A quantum dot with 12 nuclei, in a field

An electron spin 1/2 has H = 200 Sᶻ + Σ A S·I (model values, MHz) with 6 × ⁷⁵As (I = 3/2, A = 15) and 6 × ²⁷Al (I = 5/2, A = 12). Bound the lowest energy E at M = Sᶻ + Σ Iᶻ = −35/2, −1/2 and 25/2.

Bounds are rounded outwards (lower ones down, upper ones up), and the pieces' minima and the coefficients in Hψ/ψ are rounded down. Gains and percentages come from the printed bounds.

A star of bonds has no sign problem, so by Perron–Frobenius each group's total spin K is maximal in the lowest state, K = (9, 15). Give each a piece A S·K + βSᶻ − μm, with m = Sᶻ + Kᶻ. These sum to H − μM if Σβ = 200 + μ, and then E ≥ μM + the sum of their minima. Their lower Breit–Rabi levels are −A/4 − μm − ½√(A²(K+½)² + 2Aβm + β²), or AK/2 ± β/2 − μm in the stretched states m = ±(K+½). With μ = 0, β = (119, 81) gives E ≥ −131.042 − 134.668 = −265.71 at every M.

Barta's bound is E ≥ min Hψ/ψ for any ψ > 0, with the off-diagonal elements made negative. View a group as 2K qubits with n up, and take ψ = Π zⁿ. To the diagonal energy, flip-flops add −Σ|A|z(2K − n)/2 with the electron up, and −Σ|A|n/(2z) with it down.

M = −35/2. The basis state Sᶻ = 1/2, Kᶻ = (−9, −9) gives E ≤ (200 − 15×9 − 12×9)/2 = −21.5. With μ = −5 the minima are:
  A = 15, β = 77, at m = −11/2: −3.75 − 27.5 − ½√(142.5² − 12705 + 77²) ≥ −89.410
  A = 12, β = 118, at m = −21/2: −3 − 52.5 − ½√(186² − 29736 + 118²) ≥ −124.028
So E ≥ −89.410 − 124.028 + 87.5 = −125.938. With z = (0.415, 0.306), Hψ/ψ is at least:
  electron up, Σn = 6: −168.605 + 10.612n₁ + 7.836n₂, least at (0, 6): −121.589
  electron down, Σn = 7: 57.5 − 25.573n₁ − 25.608n₂, least at (0, 7): −121.756
So E ≥ −121.756 by Barta. Diagonalizing 15 states certifies [−117.152, −117.151], with ⟨Kᶻ⟩ ≈ (−6.19, −11.37).

M = −1/2. The basis state Sᶻ = −1/2, Kᶻ = (9, −9) gives E ≤ −(200 + 15×9 − 12×9)/2 = −113.5. With μ = −3.4 the minima are:
  A = 15, β = 74.6, at m = 1/2: −3.75 + 1.7 − ½√(142.5² + 1119 + 74.6²) ≥ −84.194
  A = 12, β = 122, at m = −3/2: −3 − 5.1 − ½√(186² − 4392 + 122²) ≥ −114.270
So E ≥ −84.194 − 114.270 + 1.7 = −196.764. With z = (1.7, 1.6), Hψ/ψ is at least:
  electron up, Σn = 23: −575 + 20.25n₁ + 15.6n₂, least at (0, 23): −216.2
  electron down, Σn = 24: 57.5 − 11.912n₁ − 9.75n₂, least at (18, 6): −215.416
So E ≥ −216.2 by Barta. Diagonalizing 38 states certifies [−191.278, −191.277], with ⟨Kᶻ⟩ ≈ (0.72, −0.96).

M = 25/2. The basis state Sᶻ = −1/2, Kᶻ = (9, 4) gives E ≤ −(200 + 15×9 + 12×4)/2 = −191.5. With μ = −2.8 the minima are:
  A = 15, β = 72, at m = 11/2: −3.75 + 15.4 − ½√(142.5² + 11880 + 72²) ≥ −85.007
  A = 12, β = 125.2, at m = 15/2: −3 + 21 − ½√(186² + 22536 + 125.2²) ≥ −116.914
So E ≥ −85.007 − 116.914 − 35 = −236.921. With z = (4.5, 5.9), Hψ/ψ is at least:
  electron up, Σn = 36: −1727 + 41.25n₁ + 41.4n₂, least at (18, 18): −239.3
  electron down, Σn = 37: 57.5 − 9.167n₁ − 7.017n₂, least at (18, 19): −240.829
So E ≥ −240.829 by Barta. Diagonalizing 25 states certifies [−232.122, −232.121], with ⟨Kᶻ⟩ ≈ (5.39, 7.51).

Each bound's distance from the upper end of E's enclosure, relative to that end's gain below the basis state. The last two bounds optimize a log ψ that is quadratic in the n's:
M | gain | pieces | Barta | quadratic, lower | quadratic, upper
−35/2 | 95.651 | 9.2% | 4.8% | −117.181 (0.031%) | −117.151 (<0.01%)
−1/2 | 77.777 | 7.1% | 32% | −191.328 (0.066%) | −191.277 (<0.01%)
25/2 | 40.621 | 12% | 21% | −232.34 (0.54%) | −232.121 (<0.01%)